Which operators carry a lower bound: 6 electrons in 5 orbitals of cyclopropanone with its C2–C4 bond stretched to 1.90 Å

Cyclopropanone (C₃H₄O, SMILES O=C1CC1, with its heavy atoms numbered from the left), with its C2–C4 bond stretched from 1.46 to 1.90 Å. Bond lengths in Å: C4–H7 1.07. We keep 6 electrons in 5 localized RHF/6-31G* orbitals, and freeze the other 24. Filled in the mean field: 1 = σ(C4–H7), 2 = sp(C2) − p(C4), 3 = p(O). Empty: 4 = σ*(C2–C4), 5 = σ*(C4–H7).

Let a_p and b_p remove an up and a down electron from orbital p, and E_pq = a_p†a_q + b_p†b_q. Then H = Σ h_pq E_pq + ½ Σ (pq|rs) (E_pq E_rs − δ_qr E_ps) is defined by these rounded integrals, with h_pq = h_qp and (pq|rs) = (qp|rs) = (rs|pq). Any others are set to zero. That can drop small repulsion integrals. With that and the rounding, this H is only a model of the active space. Energies are in millihartree.
h11 = −2509, h22 = −2159, h33 = −2159, h44 = −1835, h55 = −1569, h12 = −70, h13 = −15, h14 = 51, h15 = −172, h23 = 80, h24 = 58, h25 = −24, h34 = 30, h35 = −5, h45 = 26
(11|11) = 701, (11|22) = 397, (11|33) = 180, (11|44) = 341, (11|55) = 647, (22|22) = 479, (22|33) = 268, (22|44) = 452, (22|55) = 391, (33|33) = 720, (33|44) = 379, (33|55) = 177, (44|44) = 504, (44|55) = 339, (55|55) = 649
(12|12) = 26, (14|14) = 17, (15|15) = 154, (23|23) = 11, (24|24) = 127, (25|25) = 16, (34|34) = 64, (45|45) = 14
(11|12) = 4, (11|15) = 6, (11|23) = 25, (11|24) = −108, (11|25) = 7, (11|34) = −43, (11|45) = −4, (22|12) = 16, (22|13) = 4, (22|14) = −15, (22|15) = 77, (22|24) = −23, (22|25) = 9, (22|34) = −54, (22|45) = −5, (33|12) = 8, (33|13) = 5, (33|14) = −11, (33|15) = 14, (33|23) = −13, (33|24) = 84, (33|34) = 125, (33|45) = −6, (44|12) = 11, (44|13) = 5, (44|14) = −16, (44|15) = 67, (44|23) = −17, (44|24) = 50, (44|25) = 5, (44|34) = −36, (44|45) = −5, (55|15) = −10, (55|23) = 24, (55|24) = −107, (55|25) = 5, (55|34) = −43
(12|13) = 5, (12|14) = −20, (12|25) = 17, (12|45) = −15, (13|14) = −4, (14|24) = −5, (14|25) = −14, (14|45) = 13, (15|23) = 8, (15|24) = −37, (15|34) = −13, (23|24) = −34, (23|34) = 7, (25|45) = −14

E₀ is the lowest energy of this finite-basis H for 6 electrons with total spin 0. ⟨H⟩ is linear in the moments γ_pq = ⟨E_pq⟩ and Γ(pq|rs) = ⟨E_pq E_rs⟩ − δ_qr γ_ps, the spin-free one- and two-electron reduced density matrices (RDMs). As H is real, we can take the state to be real, with γ_pq = γ_qp and Γ(pq|rs) = Γ(rs|pq) = Γ(qp|sr). Minimizing ⟨H⟩ over all values of the moments that meet a chosen set of necessary conditions is a semidefinite program, and gives a lower bound (the variational 2-RDM method, or bootstrap).

Our operators are the excitations E_pq, the triplet excitations M_pq = √6 b_p†a_q, the singlet pairs S_pq = b_q a_p + b_p a_q, the triplet pairs T_pq = √6 a_q a_p, the hole pairs S† and T†, and c_p = √2 a_p and c†. The square roots only clear fractions. Averaging a state over all directions of its spin leaves γ and Γ unchanged, so we always do so, for trial states too. Then γ and Γ determine the averages of our operators' products. Normal ordering gives
⟨E_pq†E_rs⟩ = δ_pr γ_qs + Γ(qp|rs)
⟨M_pq†M_rs⟩ = 3δ_pr γ_qs − Γ(qp|rs) − 2Γ(qs|rp)
⟨S_pq†S_rs⟩ = Γ(pr|qs) + Γ(ps|qr)
⟨T_pq†T_rs⟩ = Γ(pr|qs) − Γ(ps|qr)
For holes, add 2δ_pq w_rs + 2δ_rs w_pq − δ_ps w_rq − δ_rq w_ps to each Γ(pq|rs), where w = δ − γ.

The N-representability conditions that we impose are:
- Sum rules, two for the number of electrons and one for the total spin: Σ γ_pp = 6, Σ_r Γ(pq|rr) = 5γ_pq and Σ_r Γ(pr|rq) = −γ_pq.
- Box bounds: 0 ≤ γ_pp ≤ 2, 0 ≤ Γ(pp|qq) ≤ 4, and any other γ is within ±1 and Γ within ±2.
- ⟨A†A⟩ ≥ 0 for each single operator A above.
- The square O†O has ⟨O†O⟩ ≥ 0 for every real combination O of the operators in a chosen basis, so that their moment matrix ⟨A†B⟩ is positive semidefinite. It has a block for each type of operator, and the constant 1 counts as type E. Complete blocks give the P (S, T), Q (S†, T†) and G (E, M) conditions.

This H is small enough to diagonalize, so we do that first. To make a trial state, we take the main kets of the exact lowest state, and optimize and round their amplitudes. This trial state, which we don't normalize, gives an upper bound. In its kets, pq creates the singlet pair a_p†b_q† + a_q†b_p†, and pp creates a_p†b_p†.
ψ = 500|11 22 33⟩ − 79|11 33 44⟩ − 42|22 33 55⟩ − 20|11 22 44⟩ + 12|11 24 33⟩ + 9|11 23 44⟩ − 8|12 33 45⟩ + 7|33 44 55⟩ − 4|12 33 44⟩ + 4|15 22 34⟩ + 4|15 24 33⟩ − 4|22 33 44⟩ − 3|11 33 55⟩ + 2|11 22 35⟩
Its energy is U ≈ −8486.900, and its correlation energy, counted from its first ket, is 39. The orbitals hold 1.98, 1.95, 2.00, 0.06 and 0.02 electrons, each rounded separately. By the gap we mean U minus the lower bound, and by a gain or loss a rise or fall of the lower bound. We also use E₀ to judge our progress and decide when to stop.

We start with all 111 operators in the basis. The bound is then −8488.405, and the gap is 1.505. Adding the T1 and T2 conditions as well, ⟨O†O + OO†⟩ ≥ 0 for every cubic O, would leave 0.179. The question is which of our operators the bound needs, if we let the gap grow to a limit of about 5.9. Choices are made before rounding, and ties or very near ties are broken arbitrarily. Gains, losses and computed bounds follow from the rounded gaps, so a very small gain or loss shows as zero. Moments, matrix entries, weights and other diagnostics are each rounded from unrounded values, so they can disagree in the last digits, or show as zero when small. Numbers are computed in floating point unless they are called proved. Proved bounds are rounded outwards, and the windows between them come from the printed numbers, as do percentages. By the minimizer we mean the optimal moments, taken near their analytic centre if they aren't unique.

Leaving aside the smallest blocks:
block | operators | gap without it | gap with no other block
E | 26 | 28.16 | 41.9
M | 25 | 4.08 | 510
S | 15 | 2.241 | 2205
S† | 15 | 5.90 | 1804
T | 10 | 1.505 | 5930
T† | 10 | 1.658 | 5828

The dual solution is a certificate: it writes ⟨H⟩ as the bound plus nonnegative terms, such as weighted squares. A term's slack is its value in ψ, so the slacks add up to the gap and show where the bound, or ψ, falls short. In a tight certificate, an operator's square can therefore have a large weight only if the operator nearly annihilates ψ. A certificate's split into squares isn't unique, so squares that we quote in different places can come from different splits.

These are some of the certificate's main squares:
weight | operator | slack
451 | E15 − 0.22 E11 − 0.22 E55 + 0.23 + … | 0.13
217 | S33† + 0.24 S34† − 0.09 S23† + 0.05 S44† + … | 0.03
210 | E55 + E11 − 0.53 E24 − 1.85 + … | 0.16
107 | M15 − 0.29 M11 − 0.23 M55 − 0.09 M22 + … | 0.07
87 | E34 + 0.64 E24 − 0.21 E32 + 0.12 E42 + … | 0.04
75 | M24 − 0.44 M34 + 0.19 M11 − 0.17 M44 + … | 0.05
18 | S11† + 0.73 S22† + 0.14 S44† + 0.09 S55† + … | 0.02
18 | S55 + 0.6 S44 − 0.33 S24 + 0.3 S15 + … | 0.03
The sum E11 + E55 counts the electrons in σ(C4–H7) and σ*(C4–H7) together, and that number fluctuates much less than its parts: its variance is 0.00054 in ψ, against 0.030 for E11 alone.
To see why S33† and S44† go together, note that S33†|11 22 44⟩ = S44†|11 22 33⟩. These kets have amplitudes −20 and 500 in ψ, so they cancel in S33† + 0.04 S44†. Its square averages to 0.000044 in ψ, against 0.0062 for S33† alone.
The sum E11 + E55 counts the electrons in σ(C4–H7) and σ*(C4–H7) together, and that number fluctuates much less than its parts: its variance is 0.00054 in ψ, against 0.030 for E55 alone.

We first remove the whole of blocks T, c and c†, which leaves a gap of 1.505. We then try removing each operator in turn, and drop E33, M12, M13, M31, M33, M45, S13, S14, S25, S34, S35, S13†, S14†, S25†, S35†, T12†, T13†, T14†, T23† and T35†, which add little. That leaves a gap of 1.532. From here we remove one operator at a time. Removing an operator is like adding an infinite ε to its diagonal entry in the moment matrix. As ε grows, the bound falls at the rate Z, the operator's diagonal entry in the certificate's Gram matrix. But Z shrinks as other operators take over, at first over the range r = −Z/(dZ/dε). So Zr is a rough guide to the loss. It is usually too low, and far too low if the others can't take over fully. One extra solve gives Z and r for every operator, from the interior-point solver's Hessian on the central path at a barrier weight of gap/200. The first time, we try every removal by solving again. After that we try the four with the least Zr, five at random, and those that lost least when last tried. We take the one that loses least, and the tables show it with a random sample of the others that we tried.

Next we remove these, with the gap after each: M23 → 1.535; S23 → 1.541; M52 → 1.548; E35 → 1.556; S15 → 1.566; M21 → 1.578; M53 → 1.590; S45 → 1.604; S12 → 1.611; M14 → 1.625; E13 → 1.640; E53 → 1.652; M35 → 1.661; S33 → 1.681; M11 → 1.723; M41 → 1.764.

With 55 operators left, the gap is 1.764. We try 11 removals, and show 6.
operator | Z | r | Zr | loss
E12 | 35 | 0.0094 | 0.33 | 0.827
E31 | 6.6 | 0.0044 | 0.029 | 40.0
E41 | 0.044 | 1.3 | 0.057 | 0.113
E52 | 0.027 | 1.3 | 0.035 | 0.058
M32 | 4.9 | 0.0063 | 0.031 | 0.093
S22† | 29 | 0.0039 | 0.11 | 1.41
We remove E52, which moves an electron from sp(C2) − p(C4) to σ*(C4–H7).

With 54 operators left, the gap is 1.822. We try 10 removals, and show 8.
operator | Z | r | Zr | loss
E14 | 15 | 0.0076 | 0.11 | 3.69
E23 | 2.3 | 0.013 | 0.030 | 0.854
M25 | 0.76 | 0.017 | 0.013 | 0.058
M32 | 5.0 | 0.0061 | 0.031 | 0.094
S24 | 2.7 | 0.014 | 0.038 | 0.102
S55 | 31 | 0.0054 | 0.17 | 0.823
S15† | 27 | 0.0047 | 0.13 | 0.428
T25† | 0.45 | 0.15 | 0.068 | 0.112
We remove M25, which moves an electron from σ*(C4–H7) to sp(C2) − p(C4) and flips its spin. That makes E22 matter more: its loss rises from 6.42 to 42.1.
The new minimizer has γ45 = 0.005 (0.001 in ψ; coefficient 52 in ⟨H⟩, counting every term with this moment) and Γ(24|25) = 0.013 (0.000 in ψ; coefficient 0 in ⟨H⟩). For A = M24, B = M25 and C = M42,
⟨A†A⟩ = 3γ44 − 2Γ(22|44) − Γ(24|42) = 0.157
⟨A†B⟩ = 3γ45 − 2Γ(22|45) − Γ(24|52) = 0.018, ⟨B†B⟩ = 3γ55 − 2Γ(22|55) − Γ(25|52) = 0.012
⟨A†C⟩ = −3Γ(24|24) = 0.940, ⟨B†C⟩ = −3Γ(24|25) = −0.040, ⟨C†C⟩ = 3γ22 − 2Γ(22|44) − Γ(24|42) = 5.82
So O = A − 0.9B − 0.2C has ⟨O†O⟩ = −0.023, against 0.016 in ψ.

With 53 operators left, the gap is 1.880. We try 9 removals, and show 6.
operator | Z | r | Zr | loss
E23 | 2.1 | 0.014 | 0.029 | 0.884
E31 | 6.0 | 0.0042 | 0.025 | 40.0
E32 | 25 | 0.0019 | 0.048 | 0.443
E41 | 0.051 | 1.4 | 0.071 | 0.147
M32 | 4.5 | 0.0063 | 0.028 | 0.079
S24 | 2.5 | 0.013 | 0.033 | 0.088
We remove M32, which moves an electron from sp(C2) − p(C4) to p(O) and flips its spin.
The new minimizer has Γ(25|53) = 0.008 (0.000 in ψ; coefficient 0 in ⟨H⟩) and Γ(23|55) = 0.005 (0.000 in ψ; coefficient 48 in ⟨H⟩). For A = M55 and B = M32,
⟨A†A⟩ = 3γ55 − 3Γ(55|55) = 0.003
⟨A†B⟩ = −Γ(23|55) − 2Γ(25|53) = −0.022, ⟨B†B⟩ = 3γ22 − 2Γ(22|33) − Γ(23|32) = 0.011
So O = A + 0.8B has ⟨O†O⟩ = −0.025, against 0.014 in ψ.

Next we remove these, with the gap after each: S24 → 2.056; T25† → 2.158.

With 50 operators left, the gap is 2.158. We try 13 removals, and show 9.
operator | Z | r | Zr | loss
E15 | 376 | 0.019 | 7.1 | 22.14
E23 | 1.4 | 0.018 | 0.025 | 0.93
E32 | 15 | 0.0024 | 0.036 | 3.61
E41 | 0.063 | 1.5 | 0.095 | 0.166
S24† | 63 | 0.0052 | 0.33 | 0.769
S33† | 187 | 0.020 | 3.7 | 2.84
S34† | 150 | 0.0022 | 0.33 | 0.84
S45† | 0.093 | 1.0 | 0.093 | 0.178
T15† | 60 | 0.0012 | 0.072 | 0.347
We remove E41, which moves an electron from σ(C4–H7) to σ*(C2–C4).
The new minimizer has Γ(14|34) = −0.04 (0.00 in ψ; coefficient 0 in ⟨H⟩) and Γ(34|43) = −0.0553 (−0.0521 in ψ; coefficient 64 in ⟨H⟩). For A = E34, B = E14, C = E43 and D = E41,
⟨A†A⟩ = γ44 + Γ(34|43) = 0.00545
⟨A†B⟩ = Γ(14|43) = 0.00054, ⟨B†B⟩ = γ44 + Γ(14|41) = 0.0039
⟨A†C⟩ = Γ(34|34) = −0.0856, ⟨B†C⟩ = Γ(14|34) = −0.0387, ⟨C†C⟩ = γ33 + Γ(34|43) = 1.94
⟨A†D⟩ = Γ(14|34) = −0.0387, ⟨B†D⟩ = Γ(14|14) = −0.043, ⟨C†D⟩ = γ13 + Γ(14|43) = 0.01, ⟨D†D⟩ = γ11 + Γ(14|41) = 1.93
So O = A + 0.7B + 0.06C + 0.04D has ⟨O†O⟩ = −0.00079, against 0.0042 in ψ.

With 49 operators left, the gap is 2.324. We try 14 removals, and show 6.
operator | Z | r | Zr | loss
E23 | 1.7 | 0.017 | 0.029 | 0.90
M15 | 112 | 0.015 | 1.7 | 2.67
M43 | 0.14 | 1.4 | 0.20 | 0.174
S24† | 73 | 0.0064 | 0.47 | 0.90
S45† | 0.11 | 1.1 | 0.12 | 0.236
T45† | 0.023 | 13 | 0.30 | 0.396
We remove M43, which moves an electron from p(O) to σ*(C2–C4) and flips its spin.
The new minimizer has Γ(35|44) = 0.018 (0.000 in ψ; coefficient 0 in ⟨H⟩) and Γ(33|44) = 0.111 (0.105 in ψ). For A = M34, B = M54 and C = M43,
⟨A†A⟩ = 3γ44 − 2Γ(33|44) − Γ(34|43) = 0.012
⟨A†B⟩ = −Γ(34|45) − 2Γ(35|44) = −0.037, ⟨B†B⟩ = 3γ44 − 2Γ(44|55) − Γ(45|54) = 0.16
⟨A†C⟩ = −3Γ(34|34) = 0.27, ⟨B†C⟩ = −3Γ(34|54) = 0.01, ⟨C†C⟩ = 3γ33 − 2Γ(33|44) − Γ(34|43) = 5.82
So O = A + 0.2B − 0.05C has ⟨O†O⟩ = −0.0091, against 0.0091 in ψ.

Next we remove these, with the gap after each: S45† → 2.756; T15† → 3.08.

With 46 operators left, the gap is 3.08. We try 9 removals, and show 7.
operator | Z | r | Zr | loss
E12 | 64 | 0.013 | 0.83 | 1.86
E23 | 4.5 | 0.021 | 0.095 | 0.87
M22 | 6.9 | 0.013 | 0.090 | 0.45
M54 | 0.23 | 0.19 | 0.044 | 0.83
S44 | 5.5 | 0.010 | 0.055 | 0.64
S23† | 54 | 0.0071 | 0.38 | 0.56
T24† | 10 | 0.0026 | 0.026 | 0.03
We remove T24†, which puts a triplet pair into sp(C2) − p(C4) and σ*(C2–C4).
The new minimizer has γ44 = 0.060 (0.056 in ψ) and γ23 = −0.0094 (−0.0074 in ψ; coefficient 160 in ⟨H⟩). For A = T24† and B = T34†,
⟨A†A⟩ = 6 − 3γ22 − 3γ44 + Γ(22|44) − Γ(24|42) = 0
⟨A†B⟩ = −3γ23 + Γ(23|44) − Γ(24|43) = 0.0035, ⟨B†B⟩ = 6 − 3γ33 − 3γ44 + Γ(33|44) − Γ(34|43) = 0.000
So O = A − 0.9B has ⟨O†O⟩ = −0.0063, against 0.0018 in ψ.

With 45 operators left, the gap is 3.11. We try 14 removals, and show 5.
operator | Z | r | Zr | loss
E54 | 10 | 0.048 | 0.48 | 3.38
M15 | 116 | 0.023 | 2.7 | 5.70
S11 | 0.27 | 0.58 | 0.16 | 0.42
S22 | 0.21 | 0.68 | 0.14 | 0.61
S55 | 27 | 0.0059 | 0.16 | 0.80
We remove S11, which takes a singlet pair from σ(C4–H7).
The new minimizer has Γ(25|25) = −0.060 (−0.01 in ψ; coefficient 16 in ⟨H⟩), Γ(14|14) = −0.059 (−0.02 in ψ; coefficient 17 in ⟨H⟩), Γ(11|11) = 1.98, Γ(12|12) = 0.01, Γ(15|15) = −0.180, Γ(22|22) = 1.94, Γ(24|24) = −0.311, Γ(44|44) = 0.055, Γ(45|45) = 0.0004 and Γ(55|55) = 0.018. For O = S55 + 0.9 S44 + 0.2 S22 + 0.1 S11,
⟨O†O⟩ = 2Γ(55|55) + 1.62Γ(44|44) + 0.08Γ(22|22) + 0.02Γ(11|11) + 3.6Γ(45|45) + 0.8Γ(25|25) + 0.4Γ(15|15) + 0.72Γ(24|24) + 0.36Γ(14|14) + 0.08Γ(12|12) = 0.320 (diagonal) − 0.363 (cross terms) = −0.043, against 0.019 in ψ.

Next we remove these, with the gap after each: S22 → 3.91; S44 → 3.91; S55 → 3.91; M22 → 4.17.

With 40 operators left, the gap is 4.17. We try 11 removals, and show 6.
operator | Z | r | Zr | loss
E23 | 6.7 | 0.024 | 0.16 | 0.94
E31 | 22 | 0.0072 | 0.16 | 60.1
E55 | 198 | 0.015 | 3.0 | 256.8
M44 | 14 | 0.019 | 0.27 | 0.48
S12† | 37 | 0.0085 | 0.31 | 0.41
S15† | 23 | 0.0042 | 0.10 | 0.27
We remove S15†, which puts a singlet pair into σ(C4–H7) and σ*(C4–H7). That makes the constant matter more: its loss rises from 3.06 to 91.0.
The new minimizer has Γ(12|54) = 0.013 (0.001 in ψ; coefficient −30 in ⟨H⟩). For A = S15† and B = S24†,
⟨A†A⟩ = 2 − γ11 − γ55 + Γ(11|55) + Γ(15|51) = 0.002
⟨A†B⟩ = Γ(12|54) + Γ(14|52) = 0.013, ⟨B†B⟩ = 2 − γ22 − γ44 + Γ(22|44) + Γ(24|42) = 0.004
So O = A − 0.9B has ⟨O†O⟩ = −0.018, against 0.0046 in ψ.

With 39 operators left, the gap is 4.44. We try 12 removals, and show 8.
operator | Z | r | Zr | loss
E14 | 21 | 0.014 | 0.29 | 180.6
E23 | 7.4 | 0.024 | 0.18 | 0.93
E25 | 77 | 0.013 | 1.0 | 237.1
E45 | 26 | 0.025 | 0.65 | 69.9
M44 | 16 | 0.020 | 0.32 | 0.47
M54 | 0.40 | 0.12 | 0.048 | 1.26
S12† | 40 | 0.0081 | 0.32 | 0.42
S44† | 2.3 | 1.5 | 3.5 | 44.0
We remove S12†, which puts a singlet pair into σ(C4–H7) and sp(C2) − p(C4). That makes E42 matter more: its loss rises from 19.72 to 39.3.
The new minimizer has Γ(14|24) = 0.12 (0.02 in ψ; coefficient −10 in ⟨H⟩). For A = S12†, B = S22† and C = S44†,
⟨A†A⟩ = 2 − γ11 − γ22 + Γ(11|22) + Γ(12|21) = 0
⟨A†B⟩ = −2γ12 + 2Γ(12|22) = 0.008, ⟨B†B⟩ = 4 − 4γ22 + 2Γ(22|22) = 0.11
⟨A†C⟩ = 2Γ(14|24) = 0.24, ⟨B†C⟩ = 2Γ(24|24) = −0.63, ⟨C†C⟩ = 4 − 4γ44 + 2Γ(44|44) = 3.86
So O = A − 0.7B − 0.2C has ⟨O†O⟩ = −0.075, against 0.029 in ψ.

With 38 operators left, the gap is 4.86. We try 11 removals, and show 7.
operator | Z | r | Zr | loss
E14 | 50 | 0.024 | 1.2 | 216.0
E22 | 25 | 0.012 | 0.30 | 312
E23 | 6.3 | 0.027 | 0.17 | 1.01
E54 | 11 | 0.085 | 0.94 | 21.35
M44 | 7.0 | 0.021 | 0.15 | 0.30
T34† | 123 | 0.0073 | 0.90 | 1.27
T45† | 0.027 | 19 | 0.51 | 1.27
We remove M44, which flips the spin in σ*(C2–C4).
The new minimizer has Γ(55|55) = 0.020 (0.014 in ψ) and Γ(44|55) = 0.016 (0.003 in ψ). For A = M55, B = M34 and C = M44,
⟨A†A⟩ = 3γ55 − 3Γ(55|55) = 0.002
⟨A†B⟩ = −Γ(34|55) − 2Γ(35|54) = −0.003, ⟨B†B⟩ = 3γ44 − 2Γ(33|44) − Γ(34|43) = 0.014
⟨A†C⟩ = −Γ(44|55) − 2Γ(45|54) = −0.014, ⟨B†C⟩ = −3Γ(34|44) = −0.018, ⟨C†C⟩ = 3γ44 − 3Γ(44|44) = 0.035
So O = A + 0.6B + 0.6C has ⟨O†O⟩ = −0.014, against 0.010 in ψ.

Every removal that we try now would take the gap past our limit, so we stop. A check of all the removals shows that the cheapest, of E23, would raise it to 6.08. We end with these 37 operators, for which the bound is −8492.06 and the gap is 5.16:
Block E: all but E13, E33, E35, E41, E52 and E53
Block M: M15, M24, M34, M42, M51, M54, M55
Block S†: S11†, S22†, S23†, S24†, S33†, S34†, S44†, S55†
Block T†: T34†, T45†

Losses don't add. Two operators that can stand in for each other lose more together than the sum, and two that need each other lose less. We try a random 40 of the 456 pairs that share an orbital or a block. These are the three that lose most relative to the sum, the two that lose least, and three more at random:
A | B | without A | without B | without both
E14 | T45† | 268.3 | 1.35 | 269.6
E21 | E54 | 89.0 | 73.6 | 112.5
E34 | S34† | 5.28 | 2.44 | 274.1
E43 | M54 | 2.64 | 1.36 | 9.43
E54 | M55 | 73.6 | 16.19 | 89.7
E54 | T45† | 73.6 | 1.35 | 82.5
M24 | S24† | 3.28 | 3.74 | 5.76
M42 | M51 | 12.36 | 5.25 | 60.0

The sum-of-squares certificate for the conditions that we chose, rounded to rational numbers and verified in exact arithmetic, proves E₀ ≥ −8492.06. These are some of its main squares:
weight | operator | slack
390 | E15 + 0.15 E22 + 0.12 E44 − 0.23 + … | 0.2
198 | S33† + 0.38 S34† + 0.06 S44† + 0.04 S22† + … | 0.2
195 | E11 + 0.99 E55 − 0.68 E24 − 1.72 + … | 0.4
100 | M15 − 0.13 M24 − 0.1 M51 − 0.09 M34 + … | 0.2
56 | M24 − 0.8 M34 − 0.15 M42 + 0.04 M55 + … | 0.1
43 | S22† − 0.72 S24† + 0.49 S11† + 0.27 S23† + … | 0.5
The sum E22 + E44 counts the electrons in sp(C2) − p(C4) and σ*(C2–C4) together, and that number fluctuates much less than its parts: its variance is 0.0075 in ψ, against 0.10 for E22 alone.

With the trial state, we have proved −8492.06 ≤ E₀ ≤ −8486.89, a window of 5.17, or 13% of ψ's correlation energy. Our earlier diagonalization gave E₀ ≈ −8487.07, so the lower bound is off by 4.99 and the upper by 0.18.